Is there a complete gap above band 4 of a face-centred cubic lattice with space group Fd3̄m?

An atom in the infinite continuum has H = −∇² + V with

V = −3 [sin(x + y) sin z + cos(x − y) cos z] − 0.4 [cos(3x + y + z) + cos(3x + y − z) + cos(3x − y + z) − cos(3x − y − z) + cyclic].

Lengths are in units of a/2π and energies of (2πħ/a)²/2m, for a cube of side a. Reciprocal vectors G = (h, j, l) have integer entries that are all even or all odd, and |G|² = h² + j² + l². Bound Δ = min E₅(k) − max E₄(k), over the whole Brillouin zone of the primitive cell. “+ cyclic” adds the two images, under x → y → z → x, of all the terms before it in its sum.

Bounds are rounded outwards (lower ones down, upper ones up), and squared distances are rounded up. Percentages and bounds on Δ come from the printed numbers, unless marked “before rounding” or “by slope”.

Term by term V ≥ −(3×2 + 0.4×12) = −10.8, and subdividing the cell proves V ≥ v = −5.41. Treated as separate oscillators (uncertified), the wells give Δ ≈ 4.7.

well at (in units of π) | per primitive cell | V | curvatures κ | quanta √(2κ) | lowest level
(0, 0, 0) | 4 | −5.40 | 10.8, 10.8, 13.8 | 4.65, 4.65, 5.25 | 1.88
(1/4, 1/4, 5/4) | 2 | 0.85 | 8.20, 8.20, 8.20 | 4.05, 4.05, 4.05 | 6.93

Symmetry and time reversal leave 1/48 of the zone, a polyhedron with corners Γ = (0, 0, 0), L = (1/2, 1/2, 1/2), X = (1, 0, 0), U = (1, 1/4, 1/4), K = (3/4, 3/4, 0) and W = (1, 1/2, 0), where |k|² ≤ 5/4. Plane waves up to a cutoff give upper bounds. On the rest H(k) ≥ d(G) = (|G| − |k|max)² − 5.41. If every d exceeds 2.8, subtracting Σ V|G⟩⟨G|V/(d − 2.8) over them (Schur) gives a lower matrix, whose levels below 2.8 are lower bounds at every k. Where a coarse search puts the edges, the two matrices give:

G² up to | waves | least d | E₄ at Γ | E₅ at Γ
8 | 27 | (√11 − 1.12)² − 5.41 ≈ −0.6 | ≤ 1.280, no lower bound | ≤ 1.531, no lower bound
16 | 65 | (√19 − 1.12)² − 5.41 ≈ 5.1 | [0.926, 1.130] | [1.293, 1.509]
27 | 169 | (√32 − 1.12)² − 5.41 ≈ 15.2 | [1.0927, 1.0939] | [1.47012, 1.47027]
40 | 283 | (√43 − 1.12)² − 5.41 ≈ 24.2 | [1.093308, 1.093365] | [1.470182, 1.470224]

With 283 waves, the symmetry points and corners show that Δ ≤ 1.471 − 1.093 = 0.378:

k | levels for V = 0 | lower bands, roughly | E₄ | E₅
Γ | 0, 3 (×8) | −1.23, 1.09, 1.09 | [1.093, 1.094] | [1.470, 1.471]
L | 3/4 (×2), 11/4 (×6) | −0.88, −0.14, 0.95 | [0.950, 0.951] | [1.862, 1.863]
X | 1 (×2), 2 (×4) | −0.52, −0.52, 0.77 | [0.771, 0.772] | [2.205, 2.206]
W | 5/4 (×4), 13/4 (×4) | −0.52, −0.52, 0.72 | [0.717, 0.719] | [2.740, 2.742]
U | 9/8 (×3), 17/8 (×2) | −0.63, −0.41, 0.67 | [0.823, 0.824] | [2.247, 2.248]

In between, use that H(k) − |k|² is affine in k. Cut the domain into eight cells and freeze the four lowest states of each centre. Their top Ritz value is at least E₄ and convex in k, so the corners prove E₄ ≤ 1.604:

corners (worst 6 cells) | top Ritz value there
Γ, L, K, (1/2, 1/4, 0) | 1.604, 1.243, 1.120, 1.050
Γ, X, (1/2, 1/8, 1/8), (1/2, 1/4, 0) | 1.448, 0.966, 0.930, 1.019
Γ, L, (1/2, 1/8, 1/8), (1/2, 1/4, 0) | 1.425, 1.247, 0.985, 1.016
(1/2, 1/4, 0), L, K, W | 1.075, 1.297, 0.964, 0.880
(1/2, 1/4, 0), L, U, W | 1.066, 1.291, 0.943, 0.884
(1/2, 1/8, 1/8), L, U, (1/2, 1/4, 0) | 0.970, 1.256, 0.923, 1.035

For E₅, cut the domain afresh, and in each cell add to the lower matrix a large multiple of the projector on the centre's four lowest states. That has rank four, so the least eigenvalue μ is still at most E₅. For any point c, μ − |k − c|² is concave in k, so its least value at the corners bounds the whole cell. With rounded entries this gives E₅ ≥ 1.298:

corners (worst 6 cells) | μ there | c | squared distance to c | least difference
Γ, L, (3/8, 3/8, 0), (1/2, 1/4, 0) | 1.344, 1.732, 2.099, 2.165 | (0.12, 0.12, 0.12) | 0.044, 0.434, 0.145, 0.176 | 1.298
Γ, X, U, W | 1.336, 2.077, 2.196, 2.512 | (0.13, 0.01, 0.01) | 0.018, 0.758, 0.873, 0.998 | 1.318
Γ, (1/4, 1/4, 1/4), (1/2, 1/8, 1/8), (1/2, 1/4, 0) | 1.348, 1.792, 2.164, 2.216 | Γ | 0, 0.188, 0.282, 0.313 | 1.348
(1/2, 1/4, 0), L, U, W | 2.220, 1.623, 2.161, 2.610 | L | 0.313, 0, 0.375, 0.500 | 1.623
(1/2, 1/4, 0), L, K, W | 2.197, 1.625, 2.171, 2.649 | L | 0.313, 0, 0.375, 0.500 | 1.625
(1/2, 1/8, 1/8), L, U, (1/2, 1/4, 0) | 2.181, 1.666, 2.194, 2.196 | L | 0.282, 0, 0.375, 0.313 | 1.666

Conversely, E₄ ≥ 1.093308 at Γ and E₅ ≤ 1.470224 there too, so Δ ≤ 0.376916. The slack is the distance to that, as a share of its size. Now bisect the worst cell repeatedly, each half keeping its parent's bound if that is better. Here the corner values and distances aren't rounded. For comparison, the last column uses only that √(E + 5.41) has slope at most 1 in k, with at least as many cells.

cells | max E₄ ≤ | min E₅ ≥ | Δ ≥ | slack | time | Δ ≥, by slope
3 + 3 | 1.831 | 1.276 | −0.555 | 247% | 0.2 s | −6.725
8 + 8 | 1.604 | 1.300 | −0.304 | 181% | 0.6 s | −5.032
40 + 40 | 1.166 | 1.451 | 0.285 | 24% | 3.1 s | −2.003
200 + 200 | 1.0951 | 1.4701 | 0.3750 | 0.51% | 16 s | −0.606
800 + 200 | 1.093367 | 1.470182 | 0.376815 | 0.027% | 26 s | −0.023

So 0.376815 ≤ Δ ≤ 0.376916, and the gap is complete. Before rounding, the cutoff's uncertainty in the two levels behind the upper bound makes up nearly all of this interval. Discarding the cells whose bounds rule them out puts the maximum within 0.27 of Γ and the minimum within 0.0044 of Γ, up to symmetry. The oscillator estimate is about 12 times the gap.

The same proof at other depths gives:

V scaled by | max E₄ | min E₅ | Δ
0.25 | [2.776, 2.784] | [2.073, 2.075] | [−0.711, −0.701]
0.5 | [2.301, 2.303] | [2.186, 2.187] | [−0.117, −0.114]
0.75 | [1.726, 1.728] | [1.952, 1.954] | [0.224, 0.228]
1 | [1.093308, 1.093367] | [1.470182, 1.470224] | [0.376815, 0.376916]

The gap opens between 0.5 and 0.75 times this depth.